Ground-state energy of a 2:1 mixture of parallel dipoles with Z = 1 and 5 in 2 dimensions

Classical parallel dipoles of the species P and Q, with moments Z = 1 and 5, fill a plane in the proportions 2:1. The pair energy is Z_i Z_j/r³. The dipoles are normal to the plane, and there is one per unit area on average. Bound E₀, the infimum of the energy per formula unit P₂Q over all periodic arrangements, with any cell.

Bounds are rounded outwards (lower ones down, upper ones up). Gaps and other differences come from the printed bounds.

Write 1/r³ = (2/√π) ∫ √τ exp(−τr²) dτ. Each Gaussian is nonnegative and so is its transform, so it contributes at least the larger of 0 and ½[(49/3)π/τ − 27], from the mean density and ΣZ² = 27. They cross at τ = (49/81)π. Integrating gives Onsager's smearing bound, E₀ ≥ (4π/3) × 27 × (49/81)^(3/2) ≥ 53.21.

A crystal with the energy ε per particle at density 1 has ερ^(3/2) at density ρ. Coexisting crystals at equal pressure then have the mean energy ⟨ε^(2/5)⟩^(5/2), so the table gives ε^(2/5). It has the pure crystals and the best compounds tried (overall or for this composition), whose free parameters are tuned within a range.
formula | structure type | if unmixed | change | value, at most
P | triangular | – | – | 1.816362
Q | triangular | – | – | 6.582311
PQ | checkerboard | 4.199337 | −0.036 | 4.162964
PQ | alternating rows (b/a = 1.3) | 4.199337 | −0.023 | 4.176473
PQ₂ | double rows (b/a = 3.77) | 4.993661 | −0.025 | 4.969027
P₂Q | double rows (b/a = 2.58) | 3.405012 | −0.042 | 3.363086
P₂Q | centred honeycomb | 3.405012 | −0.034 | 3.371205
P₂Q | snub square | 3.405012 | 0.048 | 3.453277
P₄Q | squares in squares | 2.769552 | −0.034 | 2.735275
The lowest combination with the right composition is P₂Q, with E ≤ 62.226. Here P₂Q is c2mm with a = 1.526 and b/a = 2.576, P at (0, 0.293), Q at (0, 0).

More generally, replace each pair energy by a smooth h_ij(r) that is no larger. If the matrix of Fourier transforms ĥ_ij(k) is positive semidefinite, the sum of h over all pairs and self-pairs is a sum of squares over k, so keeping k = 0 alone gives E₀ ≥ [Σ n_i n_j ĥ_ij(0)/3 − Σ n_i h_ii(0)]/2, where n = 2, 1. A semidefinite program takes h_ij as a Gaussian-smoothed pair energy plus a polynomial in r² times a Gaussian, and interval arithmetic verifies it. Its dual is the relaxed optimum, a set of neighbour shells (uncertified, and counted only above 0.02 neighbours) that no crystal need have. The table has the nearest shell of each kind of pair. Gaps are relative to the size of the upper bound.
method | P around P | Q around P | Q around Q | lower bound | gap | seconds (per Gaussian width)
Gaussians | – | – | – | 53.21 | 14% | –
degree 3 | 1.99 at 0.87 | 3.69 at 1.16 | 3.3 at 1.66 | 61.671 | 0.89% | 0.6
degree 7 | 1.76 at 0.86 | 3.29 at 1.13 | 1.69 at 1.53 | 62.088 | 0.22% | 0.9
degree 15 | 1.83 at 0.87 | 3.23 at 1.13 | 1.44 at 1.49 | 62.122 | 0.17% | 1.9
degree 25 | 1.83 at 0.87 | 3.23 at 1.13 | 1.44 at 1.49 | 62.123 | 0.17% | 3.6
So 62.123 ≤ E₀ ≤ 62.226. For comparison, P₂Q has 2 P around P at 0.83, 2 Q around P at 1.12 and 2 Q around Q at 1.53.

Do the species mix? For one species with Z = 1 at density 1, the same method proves an energy ε of at least 4.4463725 per particle. By scaling, a fully separated state, whatever its crystals, has E ≥ 3[Σ n (Z²ε)^(2/5)/3]^(5/2) ≥ 64.182, and the pure crystals above give E ≤ 64.183. The combination above is lower, so mixing saves between 1.956 and 2.06 per formula unit.